Building the Kantorovich potential of three electrons on 11 sites of a triangular lattice

A finite lattice model has three electrons, at most one per site. Along two unit vectors at 60°, the sites are A (2,0), B (0,1), C (1,1), D (0,2), E (1,2), F (2,2), G (0,3), H (1,3), J (2,3), K (0,4), L (1,4):

     A
  B C
   D E F
    G H J
     K L

The Coulomb pair energy 60/r is rounded to w = 60, 35, 30, 23, 20, 17, 17 at squared distances r² = 1, 3, 4, 7, 9, 12, 13. The mean occupations are ρ = A 0.4, B 0.3, C 0.1, D 0.3, E 0.4, F 0.2, G 0.1, H 0.5, J 0.2, K 0.4, L 0.1. A plan is a mixture of configurations (lists of occupied sites) with these means, and V is the least mean repulsion of any plan. No quantum state with these occupations has less.

The pair energies are
   B  C  D  E  F  G  H  J  K  L
A 35 60 30 35 30 23 23 20 17 17
B    60 60 35 23 30 23 17 20 17
C       60 60 35 35 30 23 23 20
D          60 30 60 35 23 30 23
E             60 60 60 35 35 30
F                35 60 60 30 35
G                   60 30 60 35
H                      60 60 60
J                         35 60
K                            60

Given any potential u on the sites, call a configuration's repulsion minus its sum of u its net energy. If c is the lowest of the 165 net energies, averaging gives V ≥ c + Σ u_i ρ_i. Start from u = 0. The lowest configuration is ABL, so V ≥ c = 35 + 17 + 17 = 69.

If every lowest configuration has at most k electrons in a set S, but ρ(S) > k, raising u on S by δ gains δ(ρ(S) − k), until a fuller configuration ties. Each step scans many sets for an S with a large gain. It lists the configurations that are lowest, then one that ties with them soonest and its present net energy.
1. S = CEH has ρ = 1 but gets none from ABL. ABH has 1 there, at 81, so δ = 12. Now u = (0, 0, 12, 0, 12, 0, 0, 12, 0, 0, 0), c = 69, V ≥ 81.
2. S = DEGHK has ρ = 1.7 but gets at most 1 from ABH, ABL, CJK. AEK has 2 there, at 87 − 12 = 75, so δ = 6. Now u = (0, 0, 12, 6, 18, 0, 6, 18, 0, 6, 0), c = 63, V ≥ 85.2.
3. S = EFGH has ρ = 1.2 but gets at most 1 from ABH, AEK, CJK. AEH has 2 there, at 118 − 18 − 18 = 82, so δ = 19. Now u = (0, 0, 12, 6, 37, 19, 25, 37, 0, 6, 0), c = 44, V ≥ 89.
4. S = DEFGHJKL has ρ = 2.2 but gets at most 2 from ABH, AEH, AEK, AFG, AGH, BEH, BFG. DFK has 3 there, at 90 − 6 − 19 − 6 = 59, so δ = 15. Now u = (0, 0, 12, 21, 52, 34, 40, 52, 15, 21, 15), c = 14, V ≥ 92.
5. S = CJ has ρ = 0.3 but gets none from AEH, AEK, AFG, AGH, BEH, BFG, DFK. EJK has 1 there, at 105 − 52 − 15 − 21 = 17, so δ = 3. Now u = (0, 0, 15, 21, 52, 34, 40, 52, 18, 21, 15), c = 14, V ≥ 92.9.
6. S = ABCFHJKL has ρ = 2.2 but gets 2 from AEH, AEK, AFG, AGH, BEH, BFG, DFK, EJK. BFK has 3 there, at 73 − 34 − 21 = 18, so δ = 4. Now u = (4, 4, 19, 21, 52, 38, 40, 56, 22, 25, 19), c = 6, V ≥ 93.7.
7. S = ABCDJL has ρ = 1.4 but gets 1 from AEH, AEK, AFG, AGH, BEH, BFG, BFK, CFK, DFK, EJK. ADH has 2 there, at 88 − 4 − 21 − 56 = 7, so δ = 1. Now u = (5, 5, 20, 22, 52, 38, 40, 56, 23, 25, 20), c = 5, V ≥ 94.1.

The lowest configurations can now be mixed into ρ, and such a plan attains the bound:
probability | configuration | repulsion | sum of u
0.3 | ADH | 30 + 23 + 35 = 88 | 83
0.2 | EJK | 35 + 35 + 35 = 105 | 100
0.1 | AGH | 23 + 23 + 60 = 106 | 101
0.1 | BEH | 35 + 23 + 60 = 118 | 113
0.1 | BEL | 35 + 17 + 30 = 82 | 77
0.1 | BFK | 23 + 20 + 30 = 73 | 68
0.1 | CFK | 35 + 23 + 30 = 88 | 83
Hence V = 0.3·88 + 0.2·105 + 0.1·106 + 0.1·118 + 0.1·82 + 0.1·73 + 0.1·88 = 94.1, which is 60.48 below the mean field, Σ_{i<j} w_ij ρ_i ρ_j = 154.58. Relative to that 60.48, the gap was 42% initially, 15% after step 2, 3.5% after step 4 and 0.66% after step 6.

Since c doesn't depend on ρ, the same u is a tangent bound for every other density:
charge moved | tangent bound | exact | an optimal plan
0.1 from F to G | 94.1 + 0.1·2 = 94.3 | 94.95 | 0.25 ADH + 0.15 AGH + 0.15 EJK + 0.1 BEK + 0.1 BEL + 0.05 BEH + 0.05 BFK + 0.05 CGJ + 0.05 CHK + 0.05 DFK
0.2 from K to F | 94.1 + 0.2·13 = 96.7 | 97.3 | 0.2 AEH + 0.2 BFH + 0.2 DFK + 0.1 ADH + 0.1 AEL + 0.1 BEJ + 0.1 CGJ
0.3 from K to H | 94.1 + 0.3·31 = 103.4 | 104.7 | 0.3 ADH + 0.2 BEH + 0.1 AEH + 0.1 BFH + 0.1 CHJ + 0.1 EJK + 0.1 FGL
0.5 from H to G | 94.1 − 0.5·16 = 86.1 | 94.5 | 0.3 AEG + 0.2 BGJ + 0.2 DFK + 0.1 ADK + 0.1 BEK + 0.1 CGL